Bounding H² instead of H: a multi-spin Ising model in a transverse field on an open chain of four sites

Each site has a spin ½ with Pauli matrices X, Y, Z, and a string is a product of these. Enclose the lowest eigenvalue E₀ of
  (a) H = −Z₁Z₂Z₃ − Z₂Z₃Z₄ − 5X₁ − 4X₂ − 4X₃ − 5X₄
  (b) H = 2Z₁Z₂Z₃ + 2Z₂Z₃Z₄ − 5X₁ − 4X₂ − 4X₃ − 5X₄
  (c) H = 3Z₁Z₂Z₃ + 3Z₂Z₃Z₄ − X₁ − X₂ − X₃ − X₄

Bounds are rounded outwards (lower ones down, upper ones up). Percentages come from the rounded numbers as printed.

(a) A sum Σ aP of mutually anticommuting strings squares to Σ a², so it is at least −√(Σ a²). Splitting the terms into such groups,
  −5X₁ − Z₁Z₂Z₃ ≥ −√(25 + 1) = −√26
  −5X₄ − Z₂Z₃Z₄ ≥ −√(25 + 1) = −√26
  −4X₂ − 4X₃ ≥ −8 (term by term)
and E₀ ≥ −8 − 2√26 ≥ −18.1981.

In H², only commuting pairs leave cross terms:
  2(−Z₁Z₂Z₃)(−Z₂Z₃Z₄) = 2Z₁Z₄
  2(−Z₁Z₂Z₃)(−5X₄) = 10Z₁Z₂Z₃X₄
  2(−Z₂Z₃Z₄)(−5X₁) = 10X₁Z₂Z₃Z₄
  2(−5X₁)(−4X₂) = 40X₁X₂
  2(−5X₁)(−4X₃) = 40X₁X₃
  2(−5X₁)(−5X₄) = 50X₁X₄
  2(−4X₂)(−4X₃) = 32X₂X₃
  2(−4X₂)(−5X₄) = 40X₂X₄
  2(−4X₃)(−5X₄) = 40X₃X₄
So H² = 84 + 2Z₁Z₄ + 10Z₁Z₂Z₃X₄ + 10X₁Z₂Z₃Z₄ + 40X₁X₂ + 40X₁X₃ + 50X₁X₄ + 32X₂X₃ + 40X₂X₄ + 40X₃X₄.

Grouping again,
  50X₁X₄ + 10X₁Z₂Z₃Z₄ ≤ √(2500 + 100) = 10√26
  40X₃X₄ + 10Z₁Z₂Z₃X₄ + 2Z₁Z₄ ≤ √(1600 + 100 + 4) = 2√426
  40X₁X₂ + 40X₁X₃ + 32X₂X₃ + 40X₂X₄ ≤ 152 (term by term)
Thus H² ≤ 236 + 10√26 + 2√426 and E₀ ≥ −18.1183.

For an upper bound, take the state with X₁ = X₂ = X₃ = X₄ = 1. Only products of the fixed strings have nonzero means, so ⟨Z₁Z₂Z₃⟩ = ⟨Z₂Z₃Z₄⟩ = 0. This gives ⟨H⟩ = −5 − 4 − 4 − 5 = −18.

Hence −18.1183 ≤ E₀ ≤ −18, a gap of 0.66% of the trial energy's depth below the spectrum's mean (at 0). Numerically (uncertified) E₀ ≈ −18.0770, so the upper bound has 65% of the slack.

(b) Grouping the terms,
  −5X₁ + 2Z₁Z₂Z₃ ≥ −√(25 + 4) = −√29
  −5X₄ + 2Z₂Z₃Z₄ ≥ −√(25 + 4) = −√29
  −4X₂ − 4X₃ ≥ −8 (term by term)
and E₀ ≥ −8 − 2√29 ≥ −18.7704.

The cross terms are
  2(2Z₁Z₂Z₃)(2Z₂Z₃Z₄) = 8Z₁Z₄
  2(2Z₁Z₂Z₃)(−5X₄) = −20Z₁Z₂Z₃X₄
  2(2Z₂Z₃Z₄)(−5X₁) = −20X₁Z₂Z₃Z₄
  2(−5X₁)(−4X₂) = 40X₁X₂
  2(−5X₁)(−4X₃) = 40X₁X₃
  2(−5X₁)(−5X₄) = 50X₁X₄
  2(−4X₂)(−4X₃) = 32X₂X₃
  2(−4X₂)(−5X₄) = 40X₂X₄
  2(−4X₃)(−5X₄) = 40X₃X₄
So H² = 90 + 8Z₁Z₄ − 20Z₁Z₂Z₃X₄ − 20X₁Z₂Z₃Z₄ + 40X₁X₂ + 40X₁X₃ + 50X₁X₄ + 32X₂X₃ + 40X₂X₄ + 40X₃X₄.

Grouping again,
  50X₁X₄ − 20X₁Z₂Z₃Z₄ ≤ √(2500 + 400) = 10√29
  40X₃X₄ − 20Z₁Z₂Z₃X₄ + 8Z₁Z₄ ≤ √(1600 + 400 + 64) = 4√129
  40X₁X₂ + 40X₁X₃ + 32X₂X₃ + 40X₂X₄ ≤ 152 (term by term)
Thus H² ≤ 242 + 10√29 + 4√129 and E₀ ≥ −18.4739.

For an upper bound, take these blocks side by side (unnormalized, with Z = 1 on ↑):
  5|↑↑↑⟩ + 6|↑↑↓⟩ + 6|↑↓↑⟩ + 5|↑↓↓⟩ + 6|↓↑↑⟩ + 5|↓↑↓⟩ + 5|↓↓↑⟩ + 6|↓↓↓⟩ on sites 1, 2 and 3, with ⟨X₁⟩ = ⟨X₂⟩ = ⟨X₃⟩ = 60/61, ⟨Z₂Z₃⟩ = 0, ⟨Z₁Z₂Z₃⟩ = −11/61
  |↑⟩ + |↓⟩ on site 4, with ⟨X₄⟩ = 1, ⟨Z₄⟩ = 0
A term's mean is the product of its parts' means in the blocks. This gives ⟨H⟩ = 2·(−11/61) − 5·(60/61) − 4·(60/61) − 4·(60/61) − 5 = −1107/61 ≤ −18.1475.

Hence −18.4739 ≤ E₀ ≤ −18.1475, a gap of 1.8% of the trial energy's depth below the spectrum's mean (at 0). Numerically E₀ ≈ −18.3087, so the lower bound has 51% of the slack.

(c) Grouping the terms,
  −X₃ + 3Z₁Z₂Z₃ ≥ −√(1 + 9) = −√10
  −X₄ + 3Z₂Z₃Z₄ ≥ −√(1 + 9) = −√10
  −X₁ − X₂ ≥ −2 (term by term)
and E₀ ≥ −2 − 2√10 ≥ −8.3246.

The cross terms are
  2(3Z₁Z₂Z₃)(3Z₂Z₃Z₄) = 18Z₁Z₄
  2(3Z₁Z₂Z₃)(−X₄) = −6Z₁Z₂Z₃X₄
  2(3Z₂Z₃Z₄)(−X₁) = −6X₁Z₂Z₃Z₄
  2(−X₁)(−X₂) = 2X₁X₂
  2(−X₁)(−X₃) = 2X₁X₃
  2(−X₁)(−X₄) = 2X₁X₄
  2(−X₂)(−X₃) = 2X₂X₃
  2(−X₂)(−X₄) = 2X₂X₄
  2(−X₃)(−X₄) = 2X₃X₄
So H² = 22 + 18Z₁Z₄ − 6Z₁Z₂Z₃X₄ − 6X₁Z₂Z₃Z₄ + 2X₁X₂ + 2X₁X₃ + 2X₁X₄ + 2X₂X₃ + 2X₂X₄ + 2X₃X₄.

Grouping again,
  2X₁X₄ − 6X₁Z₂Z₃Z₄ ≤ √(4 + 36) = 2√10
  2X₃X₄ − 6Z₁Z₂Z₃X₄ + 18Z₁Z₄ ≤ √(4 + 36 + 324) = 2√91
  2X₁X₂ + 2X₁X₃ + 2X₂X₃ + 2X₂X₄ ≤ 8 (term by term)
Thus H² ≤ 30 + 2√10 + 2√91 and E₀ ≥ −7.4434.

For an upper bound, take these blocks side by side:
  6|↑⟩ + |↓⟩ on site 1, with ⟨X₁⟩ = 12/37, ⟨Z₁⟩ = 35/37
  |↑↑⟩ + 6|↑↓⟩ + 6|↓↑⟩ + |↓↓⟩ on sites 2 and 3, with ⟨X₂⟩ = ⟨X₃⟩ = 12/37, ⟨Z₂Z₃⟩ = −35/37
  6|↑⟩ + |↓⟩ on site 4, with ⟨X₄⟩ = 12/37, ⟨Z₄⟩ = 35/37
This gives ⟨H⟩ = 3·(35/37)·(−35/37) + 3·(−35/37)·(35/37) − 12/37 − 12/37 − 12/37 − 12/37 = −9126/1369 ≤ −6.6661.

Hence −7.4434 ≤ E₀ ≤ −6.6661, a gap of 12% of the trial energy's depth below the spectrum's mean (at 0). Numerically E₀ ≈ −6.8761, so the lower bound has 73% of the slack.